Anticommutation bounds for Ising bonds with mixed axes in a field on a ring of 12 with one edge capped

With Pauli matrices X, Y, Z on 13 sites, H is the sum of
−XᵢXⱼ on i–j = 5–6, 9–10
−ZᵢZⱼ on i–j = 1–12, 1–13, 2–3, 2–13, 7–8
−YᵢYⱼ on i–j = 1–2, 3–4, 4–5, 6–7, 8–9, 10–11, 11–12
−Zᵢ on every site
Bound its lowest eigenvalue E₀.

Bounds, including those on the stars' eigenvalues, are rounded outwards (lower ones down, upper ones up). Percentages come from the printed bounds.

The 27 terms alone give E₀ ≥ −27×1 = −27. If strings P anticommute in pairs, (Σ cP)² = Σ c². Split H into such groups, and add up their minima:
  −X₅X₆ − Y₄Y₅ − Z₅ ≥ −√3
  −X₉X₁₀ − Y₁₀Y₁₁ − Z₁₀ ≥ −√3
  −Z₁Z₁₃ − Y₁Y₂ ≥ −√2
  −Y₃Y₄ − Z₃ ≥ −√2
  −Y₆Y₇ − Z₇ ≥ −√2
  −Y₈Y₉ − Z₈ ≥ −√2
  −Y₁₁Y₁₂ − Z₁₂ ≥ −√2
  the 11 terms left, one by one, ≥ −11
So E₀ ≥ −2×√3 − 11×1 − 5×√2 ≥ −21.536.

Halving some terms between two groups does better:
  −0.5X₅X₆ − 0.5Y₄Y₅ − Z₅ ≥ −√1.5
  −0.5X₅X₆ − 0.5Y₆Y₇ − Z₆ ≥ −√1.5
  −0.5X₉X₁₀ − 0.5Y₈Y₉ − Z₉ ≥ −√1.5
  −0.5X₉X₁₀ − 0.5Y₁₀Y₁₁ − Z₁₀ ≥ −√1.5
  −Z₁Z₁₂ − 0.5Y₁₁Y₁₂ ≥ −√1.25
  −Z₁Z₁₃ − 0.5Y₁Y₂ ≥ −√1.25
  −Z₂Z₃ − 0.5Y₃Y₄ ≥ −√1.25
  −Z₂Z₁₃ − 0.5Y₁Y₂ ≥ −√1.25
  −Z₇Z₈ − 0.5Y₆Y₇ ≥ −√1.25
  −0.5Y₃Y₄ − Z₃ ≥ −√1.25
  −0.5Y₄Y₅ − Z₄ ≥ −√1.25
  −0.5Y₈Y₉ − Z₈ ≥ −√1.25
  −0.5Y₁₀Y₁₁ − Z₁₁ ≥ −√1.25
  −0.5Y₁₁Y₁₂ − Z₁₂ ≥ −√1.25
  the 4 terms left, one by one, ≥ −4
So E₀ ≥ −4×√1.5 − 10×√1.25 − 4×1 ≥ −20.080.

Or split H into stars, each with the field on a site and half of each of its bonds. Their lowest eigenvalues are at least −2.062 for {1,2}, −1.582 for {3,7,8,12}, −1.415 for {4,11}, −1.225 for {5,6,9,10} and −2 for {13}, so E₀ ≥ −20.182.

From above, take a stabilizer state with Z₁ = Z₂ = Z₃ = Z₄ = Z₅ = Z₆ = Z₇ = Z₈ = Z₉ = Z₁₀ = Z₁₁ = Z₁₂ = Z₁₃ = +1. Then Z₁Z₁₂ = Z₁·Z₁₂ = +1, Z₁Z₁₃ = Z₁·Z₁₃ = +1, Z₂Z₃ = Z₂·Z₃ = +1, Z₂Z₁₃ = Z₂·Z₁₃ = +1 and Z₇Z₈ = Z₇·Z₈ = +1. The other 9 terms average 0, as each anticommutes with one of these (X₅X₆ with Z₅, X₉X₁₀ with Z₉, Y₁Y₂ with Z₁, Y₃Y₄ with Z₃, Y₄Y₅ with Z₄, Y₆Y₇ with Z₆, Y₈Y₉ with Z₈, Y₁₀Y₁₁ with Z₁₀, …). So E₀ ≤ −18×1 = −18.

A Lanczos vector on 8192 states certifies E₀ ≤ −19.62906. Relative to that upper bound, the groups are 2.3% off, the stars 2.8% and the stabilizer state 8.3%. A moment bound minimizes ⟨H⟩ requiring only ⟨O†O⟩ ≥ 0, for O in the span of 1 and:
  the 39 single Paulis (71 moments after symmetry): E₀ ≥ −20.146, 2.6% off
  the 27 terms, knowing only which anticommute (Lovász): E₀ ≥ −19.884, 1.3% off
  the terms, with their true products (172 moments): E₀ ≥ −19.818, 0.96% off
  + all strings on a site or bond (603 moments, 0.3 s): E₀ ≥ −19.62937, 0.0016% off
  + products of touching terms (766 moments, 0.4 s): E₀ ≥ −19.62912, <0.001% off

Uncertified means of each type of term:
term | Lovász | last relaxation | a ground state
XX | 0.410 | 0.386 | 0.386
ZZ | 0.935 | 0.948 | 0.948
YY | 0.386 | 0.327 | 0.327
Z | 0.899 | 0.910 | 0.910